Two equal rooms joined by one door

The hard box 0 < x < 20, 0 < y < 8 has a thin hard wall at x = 10, open for 3 < y < 5. Bound the lowest levels of the continuum −∇².

Bounds, including those on the lowest level's shift, are rounded outwards (lower ones down, upper ones up). Gaps and the shift come from the printed numbers.

Without the wall, the first levels are 29π²/1600 = 0.1789 and 41π²/1600 = 0.2529086. With the door shut, the first is 41π²/1600 = 0.2529086. At energy E, the mode sin qy with q = mπ/8 has κ = √(q² − E), and with unit value at the wall and zero at both ends, its slope drops there by D = 2κ coth 10κ.

Weinstein's method lowers the levels by relaxing ψ = 0 on the wall to the single condition ∫gψ dy = 0. Take g = 1 on (0, 2.75), 6 on (2.75, 3), 6 on (5, 5.25) and 1 on (5.25, 8), so that G = ∫g sin qy dy = [1 + 5 cos(11q/4) − 6 cos(3q) + 6 cos(5q) − 5 cos(21q/4) − cos(8q)]/q. At E = 0.242:

m | κ | D | G | G²/D ≤
1 | 0.2962894i | −3.2807 | 5.4030 | −8.898
3 | 1.0705 | 2.141 | 2.6608 | 3.307
5 | 1.901 | 3.802 | −1.397 | 0.514
7 | 2.7045 | 5.409 | 3.454 | 2.206
9 | 3.500 | 7.000 | −0.842 | 0.102
11 | 4.2916 | 8.583 | −0.314 | 0.012
13 | 5.081 | 10.16 | 2.755 | 0.748
15 | 5.870 | 11.74 | −1.937 | 0.320
17 | 6.658 | 13.32 | 0.933 | 0.066
19 | 7.445 | 14.89 | 1.623 | 0.177

The modes that the table skips have G = 0. The later terms add at most 1.048, for a total of at most −0.398. A negative total means that the constraint removes the one level below E, so λ₁ ≥ 0.242. From above, let ψ solve −∇²ψ = Eψ in each room. Across the door it is piecewise linear, with 0 at the ends and 1 at 3.5, 1 at 4 and 1 at 4.5. Its transform is F = [−2 sin(3q) + 2 sin(7q/2) + 2 sin(9q/2) − 2 sin(5q)]/q². At E = 0.246:

m | κ | D | F | F²D ≤
1 | 0.302964i | −5.390 | 1.476 | −11.74
3 | 1.0686 | 2.137 | −1.293 | 3.58
5 | 1.900 | 3.800 | 0.9735 | 3.61
7 | 2.704 | 5.408 | −0.592 | 1.90
9 | 3.4993 | 6.999 | 0.2334 | 0.39
11 | 4.291 | 8.582 | 0.037 | 0.02
13 | 5.081 | 10.16 | −0.186 | 0.36
15 | 5.870 | 11.74 | 0.220 | 0.57
17 | 6.657 | 13.31 | −0.171 | 0.39
19 | 7.445 | 14.89 | 0.087 | 0.12

The modes that the table skips have F = 0. The later terms add at most 0.22, for a total of at most −0.58. This has the sign of ∫|∇ψ|² − Eψ², so λ₁ ≤ 0.246. With several functions of each kind the sums become matrices, whose negative eigenvalues count the levels. The first row below starts afresh, with a constant g on each piece of wall and a single hat function in each door, and later rows subdivide these, most finely near the wall's tips. Levels that the first row already fixes to within 0.05% are left out.

functions g, ψ | λ₁ | λ₃ | λ₅ | λ₁'s gap/shift | time
2, 1 | 0.235 to 0.247 | 0.476 to 0.524 | 0.7134 to 0.7156 | 143% | 0.1 s
8, 5 | 0.2438 to 0.2451 | 0.5114 to 0.5163 | 0.7146 to 0.7151 | 15% | 0.1 s
16, 9 | 0.24434 to 0.24464 | 0.5134 to 0.5147 | 0.7149 to 0.7150 | 3.6% | 0.1 s
32, 19 | 0.244480 to 0.244506 | 0.5139 to 0.5141 | 0.7149 to 0.7150 | 0.31% | 0.2 s

The shift of λ₁ from the shut room is 0.008402 to 0.008429, and the table divides by the first. This shift is also the splitting from the lowest odd state, since that ignores the door.